From DQG towards DQG+T1+T2, one inequality at a time: HNCHS with C–N at 1.8 Å, (9e, 7o)

The model geometry is planar Cs, with these bond lengths in Å: C–N 1.27; C–S 1.74; N–H1 1.02; C–H2 1.10. Angles: S–C–N 125°, H2–C–N 119°, H1–N–C 114°. Dihedral: S–C–N–H1 0°. From there C–N is set to 1.8 Å, the pieces moving rigidly. H is the Coulomb Hamiltonian of 9 electrons in the 7 natural orbitals of a ²A″ CASSCF/def2-SVP solution, with 11 inner orbitals (10 a′, 1 a″) kept full. This finite model is defined by its integrals in double precision, and its lower bounds say nothing about the continuum.

Orbitals (Cs labels; main atomic weights):
1 (a′): on N; N 2s 73%, N 2p 11%
2 (a′): mixed; S 3p 63%, C 2s 18%
3 (a′): σ(C–N); N 2p 54%, C 2p 32%
4 (a″): π(C–S); S 3p 51%, C 2p 43%
5 (a″): π on N; N 2p 87%, S 3p 13%
6 (a″): π*(C–N, C–S); C 2p 56%, S 3p 36%
7 (a′): σ*(C–N); N 2p 39%, C 2p 32%

The determinant Φ with occupations |2222100⟩ and unpaired spins up lies at −490.6317 hartree. E is H's lowest doublet eigenvalue, in millihartree (mEh) from there, and −E will be called the correlation energy. Starting from the DQG lower bound, how much does each short violated inequality of type T1 or T2 buy?

Energy bounds are rounded outwards (lower ones down, upper ones up). The gaps and percentages that follow come from the printed numbers.

⟨H⟩ is linear in the one- and two-electron density matrices (the moments), so its minimum under conditions that every state obeys is a lower bound, here certified in interval arithmetic. The minimizing moments are called the optimum. With annihilators a, occupations n = a†a and their total N, ⟨B†B⟩ ≥ 0 for any linear combination B of monomials aa (D), a†a† (Q) or a†a (G). For aaa (T1) or a†aa (T2), the three-electron terms cancel in ⟨B†B + BB†⟩ ≥ 0. With S_z = S = 1/2, the sum rules are ⟨X(N↑ − 5)⟩ = ⟨X(N↓ − 4)⟩ = ⟨XS₊⟩ = 0 for X = 1 or a†a.

Full CI (242 ²A″ functions) gives a state Ψ with the leading weights |2222100⟩ 0.850, |2220120⟩ 0.050, |2221110⟩ 0.036, |2202102⟩ 0.027, |2211111⟩ 0.0068, |2212101⟩ 0.0055 and occupations 1.998, 1.993, 1.918, 1.832, 1.002, 0.169, 0.088. Ψ proves E ≤ −101.050 and is numerically exact, so a lower bound's gap to that is its own slack. DQG gives E ≥ −110.80, a gap of 9.6% of the correlation energy, and DQG+T1+T2 gives E ≥ −101.558 (0.50%, in 6.6 s). Each step below finds a few monomials that expose a violation in the last optimum, imposes the condition on all their combinations (a small block of its matrix), and minimizes again. Progress is given as a share of the way from DQG to DQG+T1+T2. Moments are uncertified, and those of the DQG optimum include the occupations 1.994, 1.982, 1.907, 1.825, 1.007, 0.191, 0.095.

Step 1. The optimum violates T1 on orbitals 4 [π(C–S)], 5 [π on N] and 6 [π*(C–N, C–S)]. For B = a₆↓a₅↓a₄↓ (braces are anticommutators), {B†, B} = n₄↓n₅↓n₆↓ + (1−n₄↓)(1−n₅↓)(1−n₆↓) = 1 − n₄↓ − n₅↓ − n₆↓ + n₄↓n₅↓ + n₄↓n₆↓ + n₅↓n₆↓ has the mean 0.002 in Ψ, but −0.003 in that optimum. Then E ≥ −110.76, up by 0.04, and 0.4% of the way.

Step 2. The optimum violates T2 on orbitals 3 [σ(C–N)], 5 [π on N] and 7 [σ*(C–N)]. Take B₁ = a†₅↓a₇↓a₇↑ and B₂ = a†₅↑a₇↑a₃↑.
rounded mean of | Ψ | after step 1
{B₁†, B₁} = (1−n₅↓)n₇↑n₇↓ + n₅↓(1−n₇↑)(1−n₇↓) = n₅↓ − n₅↓n₇↑ − n₅↓n₇↓ + n₇↑n₇↓ | 0.061 | 0.060
{B₂†, B₂} = n₃↑(1−n₅↑)n₇↑ + (1−n₃↑)n₅↑(1−n₇↑) | 0.007 | 0.003
{B₁†, B₂} = −[n₇↑ + (1−n₇↑)]a†₅↑a†₇↓a₅↓a₃↑ = −a†₅↑a†₇↓a₅↓a₃↑ | −0.017 | −0.021
In the last column the cross term's size exceeds the Cauchy–Schwarz limit √(0.060×0.003) = 0.013. For B = B₁ + 3B₂, ⟨B†B + BB†⟩ = 0.060 + 9×0.003 − 6×0.021 = −0.039, against 0.022 in Ψ. Then E ≥ −110.67, up by 0.09, and 1.4% of the way.

Step 3. The optimum violates T1 on orbitals 2 [mixed], 4 [π(C–S)] and 6 [π*(C–N, C–S)]. For B = a₆↓a₄↓a₂↓, {B†, B} = n₂↓n₄↓n₆↓ + (1−n₂↓)(1−n₄↓)(1−n₆↓) = 1 − n₂↓ − n₄↓ − n₆↓ + n₂↓n₄↓ + n₂↓n₆↓ + n₄↓n₆↓ has the mean 0.0018 in Ψ, but −0.0018 in that optimum. Then E ≥ −110.64, up by 0.03, and 1.7% of the way.

Step 4. The optimum violates T1 on orbitals 2 [mixed], 3 [σ(C–N)] and 7 [σ*(C–N)]. Take B₁ = a₇↓a₂↓a₂↑ and B₂ = a₇↓a₃↓a₃↑.
rounded mean of | Ψ | after step 3
{B₁†, B₁} = n₂↑n₂↓n₇↓ + (1−n₂↑)(1−n₂↓)(1−n₇↓) = 1 − n₂↑ − n₂↓ − n₇↓ + n₂↑n₂↓ + n₂↑n₇↓ + n₂↓n₇↓ | 0.0402 | 0.0373
{B₂†, B₂} = n₃↑n₃↓n₇↓ + (1−n₃↑)(1−n₃↓)(1−n₇↓) | 0.0029 | −0.0005
{B₁†, B₂} = [n₇↓ + (1−n₇↓)]a†₂↑a†₂↓a₃↓a₃↑ = a†₂↑a†₂↓a₃↓a₃↑ | 0.0032 | 0.0072
The last column's −0.0005 for B₂ is already impossible, and the cross term makes it worse. For B = B₁ − 4B₂, ⟨B†B + BB†⟩ = 0.0373 − 16×0.0005 − 8×0.0072 = −0.0283, against 0.0610 in Ψ. Then E ≥ −110.60, up by 0.04, and 2.2% of the way.

Step 5. The optimum violates T1 on orbitals 2 [mixed], 3 [σ(C–N)] and 7 [σ*(C–N)]. Take B₁ = a₃↓a₃↑a₂↓ and B₂ = a₇↓a₇↑a₂↓.
rounded mean of | Ψ | after step 4
{B₁†, B₁} = n₂↓n₃↑n₃↓ + (1−n₂↓)(1−n₃↑)(1−n₃↓) = 1 − n₂↓ − n₃↑ − n₃↓ + n₂↓n₃↑ + n₂↓n₃↓ + n₃↑n₃↓ | 0.9470 | 0.9432
{B₂†, B₂} = n₂↓n₇↑n₇↓ + (1−n₂↓)(1−n₇↑)(1−n₇↓) | 0.0333 | 0.0311
{B₁†, B₂} = [n₂↓ + (1−n₂↓)]a†₃↑a†₃↓a₇↓a₇↑ = a†₃↑a†₃↓a₇↓a₇↑ | −0.1709 | −0.1766
In the last column the cross term's size exceeds the Cauchy–Schwarz limit √(0.9432×0.0311) = 0.1713. For B = B₁ + 5B₂, ⟨B†B + BB†⟩ = 0.9432 + 25×0.0311 − 10×0.1766 = −0.0453, against 0.0705 in Ψ. Then E ≥ −110.59, up by 0.01, and 2.3% of the way.

Step 6. The optimum violates T1 on orbitals 2 [mixed], 4 [π(C–S)], 5 [π on N], 6 [π*(C–N, C–S)] and 7 [σ*(C–N)]. Take B₁ = a₇↓a₅↓a₂↓ and B₂ = a₆↓a₅↓a₄↓.
rounded mean of | Ψ | after step 5
{B₁†, B₁} = n₂↓n₅↓n₇↓ + (1−n₂↓)(1−n₅↓)(1−n₇↓) = 1 − n₂↓ − n₅↓ − n₇↓ + n₂↓n₅↓ + n₂↓n₇↓ + n₅↓n₇↓ | 0.0032 | 0.0104
{B₂†, B₂} = n₄↓n₅↓n₆↓ + (1−n₄↓)(1−n₅↓)(1−n₆↓) | 0.0020 | 0.0000
{B₁†, B₂} = [n₅↓ + (1−n₅↓)]a†₂↓a†₇↓a₆↓a₄↓ = a†₂↓a†₇↓a₆↓a₄↓ | −0.0010 | −0.0044
In the last column B₂ has a mean square of about zero, which by Cauchy–Schwarz leaves no room for such a cross term. For B = B₁ + 2B₂, ⟨B†B + BB†⟩ = 0.0104 + 4×0.0000 − 4×0.0044 = −0.0072, against 0.0072 in Ψ. Then E ≥ −110.53, up by 0.06, and 2.9% of the way.

Step 7. The optimum violates T1 on orbitals 2 [mixed], 3 [σ(C–N)], 4 [π(C–S)], 6 [π*(C–N, C–S)] and 7 [σ*(C–N)]. Take B₁ = a₆↓a₄↓a₂↓ and B₂ = a₇↓a₃↓a₂↓.
rounded mean of | Ψ | after step 6
{B₁†, B₁} = n₂↓n₄↓n₆↓ + (1−n₂↓)(1−n₄↓)(1−n₆↓) = 1 − n₂↓ − n₄↓ − n₆↓ + n₂↓n₄↓ + n₂↓n₆↓ + n₄↓n₆↓ | 0.0018 | 0.0000
{B₂†, B₂} = n₂↓n₃↓n₇↓ + (1−n₂↓)(1−n₃↓)(1−n₇↓) | 0.0025 | −0.0004
{B₁†, B₂} = [n₂↓ + (1−n₂↓)]a†₄↓a†₆↓a₇↓a₃↓ = a†₄↓a†₆↓a₇↓a₃↓ | −0.0009 | −0.0015
The last column's −0.0004 for B₂ is already impossible, and the cross term makes it worse. For B = B₁ + B₂, ⟨B†B + BB†⟩ = 0.0000 − 0.0004 − 2×0.0015 = −0.0034, against 0.0025 in Ψ. Then E ≥ −110.49, up by 0.04, and 3.4% of the way.

Step 8. The optimum violates T2 on orbitals 3 [σ(C–N)], 5 [π on N], 6 [π*(C–N, C–S)] and 7 [σ*(C–N)]. Take B₁ = a†₃↑a₅↓a₃↓ and B₂ = a†₆↑a₇↓a₃↓.
rounded mean of | Ψ | after step 7
{B₁†, B₁} = (1−n₃↑)n₃↓n₅↓ + n₃↑(1−n₃↓)(1−n₅↓) = n₃↑ − n₃↑n₃↓ − n₃↑n₅↓ + n₃↓n₅↓ | 0.0071 | 0.0045
{B₂†, B₂} = n₃↓(1−n₆↑)n₇↓ + (1−n₃↓)n₆↑(1−n₇↓) | 0.0021 | 0.0013
{B₁†, B₂} = [n₃↓ + (1−n₃↓)]a†₅↓a†₆↑a₇↓a₃↑ = a†₅↓a†₆↑a₇↓a₃↑ | 0.0001 | 0.0045
In the last column the cross term's size exceeds the Cauchy–Schwarz limit √(0.0045×0.0013) = 0.0024. For B = B₁ − B₂, ⟨B†B + BB†⟩ = 0.0045 + 0.0013 − 2×0.0045 = −0.0032, against 0.0090 in Ψ. Then E ≥ −110.49, with no visible gain.

Some later steps, taken in the same way:
step | type | the block's lowest eigenvalue | E ≥ | of the way | gap over −E
10 | T2 | −0.0028 | −110.44 | 3.9% | 9.3%
15 | T2 | −0.0026 | −110.39 | 4.4% | 9.2%
20 | T1 | −0.0019 | −110.30 | 5.4% | 9.2%
30 | T2 | −0.0016 | −110.22 | 6.3% | 9.1%
40 | T1 | −0.00085 | −110.14 | 7.1% | 9.0%

At step 10, withdrawing the block of step 1, 2, 3, 4, 5, 6, 7 or 8 would cost under 0.01, 0.08, under 0.01, 0.06, 0.01, 0.05, 0.04 or 0.01 mEh. After step 40, the whole matrices still have an eigenvalue of −0.010 in T1 and −0.016 in T2.